The order of the levels of a power-law potential

In the continuum in three dimensions, H = −∇² + V(r) (ħ = 1, mass ½), with V(r) = r^(7/2). A level's label starts with its number of radial nodes plus one. In what order do the lowest levels come, and how short a proof does each step have?

Bounds are rounded outwards (lower ones down, upper ones up), and each staircase's heights away from the curve that it bounds, sometimes with an extra margin. Gaps between levels come from the printed numbers.

At a fixed energy ε, the reduced radial function obeys w″ = Qw, with Q = ℓ(ℓ + 1)/r² + (V − ε). By Sturm's theorem its zeros count the sector's levels below ε, and raising Q can only remove zeros. So a staircase above Q can prove that one level is below ε, and a staircase below Q that the next is above. The table lists consecutive levels from a validated integration, with the running number of states, not counting spin. It then gives the uncertified kinetic energy, the gap to the next level, between the middles of their intervals and relative to the lower one's kinetic energy, a separating ε, and the fewest steps found for the two staircases, with at most 60 each and round radii.

level | E between | states | ⟨T⟩ | gap | ε | steps
1s | 3.634 and 3.635 | 1 | 2.31 | 132% | 5 | 4 + 3
1p | 6.677 and 6.678 | 4 | 4.25 | 79% | 8 | 10 + 3
1d | 10.043 and 10.044 | 9 | 6.39 | 9.2% | 10.3 | 45 + 23
2s | 10.630 and 10.631 | 10 | 6.76 | 45% | 12 | 7 + 4
1f | 13.667 and 13.668 | 17 | 8.70 | 9.1% | – | none found
2p | 14.456 and 14.457 | 20 | 9.20 | 33% | 16 | 16 + 5
1g | 17.508 and 17.509 | 29 | 11.1 | 8.4% | 17.8 | 51 + 35
2d | 18.443 and 18.444 | 34 | 11.7 | 3.7% | – | none found
3s | 18.874 and 18.875 | 35 | 12.0 | – | – | –

Three of these pairs of staircases are written out below. On a step of height ±k², let a be k times its length. Then y = w′/w becomes k(y + k tanh a)/(k + y tanh a) for +k², and k(y − k tan a)/(k + y tan a) for −k². w starts at zero, and the last step adds a zero if it's entered with y < −k. A wall is an infinitely high step, which starts w at zero or ends the count. Each row gives the radius where a step ends, its height (proved in interval arithmetic), a, the new y and the zeros so far. The proof itself uses unrounded a and y.

For 1p < 8, Q = 2/r² − 8 + r^(7/2), and a staircase above Q must give at least one zero:
r | height | a | y | zeros
0.23 | wall | – | ∞ | 0
0.42 | 29.82 | 1.038 | 7.029 | 0
0.6 | 3.39 | 0.3314 | 3.430 | 0
0.78 | −2.27 | 0.2712 | 1.844 | 0
1.3 | −4.29 | 1.077 | −0.7552 | 0
1.5 | −2.97 | 0.3447 | −1.630 | 0
1.7 | −0.9 | 0.1897 | −2.706 | 0
1.95 | 2.89 | 0.4250 | −5.596 | 0
2.55 | 18.79 | 2.601 | 4.728 | 1
∞ | wall | – | – | 1

For 1d > 8, Q = 6/r² − 8 + r^(7/2), and a staircase below Q must give no zeros:
r | height | a | y | zeros
0.72 | 3.89 | 1.420 | 2.217 | 0
1.85 | −1.98 | 1.590 | −0.9316 | 0
∞ | 2.36 | – | k ≈ 1.536 | 0

For 2s < 12, Q = r^(7/2) − 12, and a staircase above Q must give at least two zeros:
r | height | a | y | zeros
0.76 | −11.6 | 2.588 | −5.516 | 0
1.45 | −8.3 | 1.988 | 0.1853 | 1
1.65 | −6.2 | 0.4980 | −1.123 | 1
1.85 | −3.3 | 0.3633 | −2.371 | 1
2.1 | 1.5 | 0.3062 | −4.722 | 1
2.65 | 18.3 | 2.353 | 6.196 | 2
∞ | wall | – | – | 2

For 1f > 12, Q = 12/r² − 12 + r^(7/2), and a staircase below Q must give no zeros:
r | height | a | y | zeros
0.88 | 4.13 | 1.788 | 2.149 | 0
1.85 | −2.64 | 1.576 | −1.242 | 0
2.15 | 0.11 | 0.09950 | −1.923 | 0
∞ | 5.16 | – | k ≈ 2.272 | 0

For 2p < 16, Q = 2/r² − 16 + r^(7/2), and a staircase above Q must give at least two zeros:
r | height | a | y | zeros
0.145 | wall | – | ∞ | 0
0.265 | 79.2 | 1.068 | 11.28 | 0
0.38 | 12.5 | 0.4066 | 5.670 | 0
0.48 | −2.1 | 0.1449 | 3.474 | 0
0.58 | −7.2 | 0.2683 | 2.018 | 0
0.71 | −9.9 | 0.4090 | 0.5119 | 0
1.4 | −11.7 | 2.360 | 4.586 | 1
1.6 | −10 | 0.6325 | 1.100 | 1
1.75 | −8.2 | 0.4295 | −0.1802 | 1
1.85 | −6.8 | 0.2608 | −0.8925 | 1
1.95 | −5.1 | 0.2258 | −1.552 | 1
2.1 | −2.1 | 0.2174 | −2.453 | 1
2.25 | 1.5 | 0.1837 | −3.505 | 1
2.45 | 7.4 | 0.5441 | −5.976 | 1
3 | 31 | 3.062 | 6.303 | 2
∞ | wall | – | – | 2

For 1g > 16, Q = 20/r² − 16 + r^(7/2), and a staircase below Q must give no zeros:
r | height | a | y | zeros
0.93 | 7.89 | 2.612 | 2.839 | 0
1.2 | −0.22 | 0.1266 | 1.570 | 0
1.95 | −3.05 | 1.310 | −1.138 | 0
2.25 | −0.39 | 0.1873 | −1.920 | 0
∞ | 5.03 | – | k ≈ 2.243 | 0